Counting the bound states of a charge screened by an exponential cloud

In the continuum in three dimensions, H = −½∇² + V(r) in atomic units, with V(r) = −(1/r + 0.005)e^(−0.01r). For E = 0, −0.003 and −0.01, limit the number N(ℓ) of levels below E with angular momentum ℓ, and the total Σ(2ℓ + 1)N(ℓ).

Limits and their constants are rounded outwards to the digits shown (lower ones down, upper ones up), before being turned into whole counts. The tables' limits and the percentages come from the printed numbers.

In t = ln r, N(ℓ) counts the levels of −d²/dt² − q below −λ², where λ = ℓ + ½ and q = r²(E − V)/0.5. At E = 0, q = r(2 + 0.01r)e^(−0.01r), which peaks at r ≈ 140. As q ≤ 117.39 ≤ 11.5², only ℓ ≤ 10 can count (Hardy). Each nodal interval needs its own share of ∫q₊^p dt, where q₊ = max(q, 0) (Bargmann for p = 1, otherwise Glaser–Martin–Grosse–Thirring):
∫q₊ dt = 300, times 1/2, gives N ≤ 150.0/λ
∫q₊² dt = 23750, times 3/16, gives N ≤ 4454/λ³
∫q₊⁴ dt = 3610546875/16 ≈ 2.2566×10⁸, times 945/8192, gives N ≤ 26040000/λ⁷
∫√q₊ dt ≈ 42.551, times 2/π, gives N ≤ 27.09, as V is monotonic (Calogero–Cohn)
Solvable wells in t, with y ∝ r^b, give both limits. Morse's c + A(2y − y²) has ⌈(√A − √(λ² − c))/|b| − ½⌉ levels. Pöschl and Teller's c + Ay/(1 + y)² has ⌈(√(A + b²/4) − 2√(λ² − c))/b − ½⌉ levels. A negative count means none. Interval arithmetic proves:
(a) Aimed at ℓ = 7, y = (r/150)^(2/3) allows q ≥ −35.09 + 150(2y − y²), so N ≥ ⌈17.871 − 3√(λ² + 35.09)/2⌉.
(b) Aimed at ℓ = 0, y = (r/180)^(3/4) allows q ≥ −3.14 + 98(2y − y²), so N ≥ ⌈12.699 − 4√(λ² + 3.14)/3⌉.
(c) Aimed at ℓ = 7, y = (r/130)² allows q ≤ 37.82 + 340y/(1 + y)², so N ≤ ⌈8.734 − √(λ² − 37.82)⌉ for λ² > 37.82.
(d) Aimed at ℓ = 0, y = (r/90)^(5/4) allows q ≤ 0.16 + 560y/(1 + y)², so N ≤ ⌈18.439 − 8√(λ² − 0.16)/5⌉.
The table has the three integral limits that depend on λ, which are to be rounded down, and the lettered ones, which are to be rounded up. Then come the range that all the limits prove, Calogero and Cohn's included, and the true N from a validated node count.
ℓ | p=1 | p=2 | p=4 | (a) | (b) | (c) | (d) | proved | N
0 | 300 | 35700 | 3340000000 | 8.95 | 10.24 | none | 17.96 | 11–18 | 13
1 | 100 | 1320 | 1530000 | 8.70 | 9.60 | none | 16.13 | 10–17 | 12
2 | 60.0 | 286 | 42700 | 8.22 | 8.61 | none | 14.50 | 9–15 | 11
3 | 42.9 | 104 | 4050 | 7.55 | 7.46 | none | 12.88 | 8–13 | 9
4 | 33.4 | 48.9 | 697 | 6.71 | 6.25 | none | 11.27 | 7–12 | 8
5 | 27.3 | 26.8 | 172 | 5.74 | 4.99 | none | 9.67 | 6–10 | 7
6 | 23.1 | 16.3 | 53.2 | 4.67 | 3.71 | 6.63 | 8.06 | 5–7 | 6
7 | 20.0 | 10.6 | 19.6 | 3.53 | 2.42 | 4.45 | 6.46 | 4–5 | 4
8 | 17.7 | 7.26 | 8.13 | 2.33 | 1.12 | 2.87 | 4.86 | 3 | 3
9 | 15.8 | 5.20 | 3.73 | 1.07 | −0.19 | 1.50 | 3.26 | 2 | 2
10 | 14.3 | 3.85 | 1.86 | −0.22 | −1.50 | 0.23 | 1.66 | 0–1 | 0
The total, 543, is bracketed by 11 + 30 + 45 + 56 + 63 + 66 + 65 + 60 + 51 + 38 = 485 and 18 + 51 + 75 + 91 + 108 + 110 + 91 + 75 + 51 + 38 + 21 = 729. For ℓ ≤ 10, Bargmann alone allows 3255, and all the integrals 1516. Numerically, as λ rises from ½, N drops at λ ≈ 0.9595, 1.7944, 2.6152, 3.4251, 4.2263, 5.0204, 5.8087, 6.5921, 7.3713, 8.1470, 8.9195, 9.6892 and 10.4565. These have Σλ ≈ 75.0252 and Σλ³ ≈ 4453.02, which are 50% and 99.98% of their Lieb–Thirring limits, 150.0 and 4454.

At E = −0.003, q = (2r + 0.01r²)e^(−0.01r) − 0.006r², which peaks at r ≈ 67 and vanishes at 140. As q ≤ 64.61 ≤ 8.5², only ℓ ≤ 7 can count. The integrals are about 132.70, 5747.0, 1.6512×10⁷ and 25.758, so N ≤ 66.35/λ, 1078/λ³, 1905000/λ⁷ and 16.40.
(a) Aimed at ℓ = 0, y = r/67 allows q ≥ 64(2y − y²), so N ≥ ⌈7.500 − λ⌉.
(b) Aimed at ℓ = 5, y = (r/57)^(5/2) allows q ≤ 20.96 + 200y/(1 + y)², so N ≤ ⌈5.179 − 4√(λ² − 20.96)/5⌉ for λ² > 20.96.
(c) Aimed at ℓ = 0, y = (r/61)^(3/4) allows q ≤ 66(2y − y²), so N ≤ ⌈10.333 − 4λ/3⌉.
ℓ | p=1 | p=2 | p=4 | (a) | (b) | (c) | proved | N
0 | 132.7 | 8630 | 244000000 | 7.00 | none | 9.67 | 7–10 | 8
1 | 44.3 | 320 | 112000 | 6.00 | none | 8.34 | 6–9 | 7
2 | 26.6 | 68.992 | 3130 | 5.00 | none | 6.9997 | 5–7 | 6
3 | 18.96 | 25.2 | 297 | 4.00 | none | 5.67 | 4–6 | 5
4 | 14.8 | 11.9 | 50.99 | 3.00 | none | 4.34 | 3–5 | 4
5 | 12.1 | 6.48 | 12.6 | 2.00 | 2.75 | 2.9997 | 2–3 | 3
6 | 10.3 | 3.93 | 3.89 | 1.00 | 1.49 | 1.67 | 1–2 | 2
7 | 8.85 | 2.56 | 1.43 | 0.00 | 0.43 | 0.34 | 0–1 | 1
The total, 204, is bracketed by 7 + 18 + 25 + 28 + 27 + 22 + 13 = 140 and 10 + 27 + 35 + 42 + 45 + 33 + 26 + 15 = 233.

At E = −0.01, q = (2r + 0.01r²)e^(−0.01r) − 0.02r², which peaks at r ≈ 34 and vanishes at 67.9. As q ≤ 33.52 ≤ 6.5², only ℓ ≤ 5 can count. The integrals are about 67.325, 1505.5, 1160100 and 18.248, so N ≤ 33.67/λ, 282.3/λ³, 133900/λ⁷ and 11.62.
(a) Aimed at ℓ = 0, y = r/34 allows q ≥ −0.16 + 33(2y − y²), so N ≥ ⌈5.244 − √(λ² + 0.16)⌉.
(b) Aimed at ℓ = 4, y = (r/30)³ allows q ≤ 15.11 + 84y/(1 + y)², so N ≤ ⌈2.596 − 2√(λ² − 15.11)/3⌉ for λ² > 15.11.
(c) Aimed at ℓ = 0, y = r/50 allows q ≤ 0.04 + 49(2y − y²), so N ≤ ⌈6.500 − √(λ² − 0.04)⌉.
ℓ | p=1 | p=2 | p=4 | (a) | (b) | (c) | proved | N
0 | 67.4 | 2260 | 17200000 | 4.60 | none | 6.05 | 5–7 | 5
1 | 22.5 | 83.7 | 7840 | 3.69 | none | 5.02 | 4–6 | 4
2 | 13.5 | 18.1 | 220 | 2.71 | none | 4.01 | 3–5 | 3
3 | 9.62 | 6.59 | 20.9 | 1.72 | none | 3.01 | 2–4 | 2
4 | 7.49 | 3.10 | 3.59 | 0.72 | 1.09 | 2.01 | 1–2 | 1
5 | 6.13 | 1.70 | 0.88 | −0.28 | 0.01 | 1.01 | 0 | 0
The total, 55, is bracketed by 5 + 12 + 15 + 14 + 9 = 55 and 7 + 18 + 25 + 28 + 18 = 96.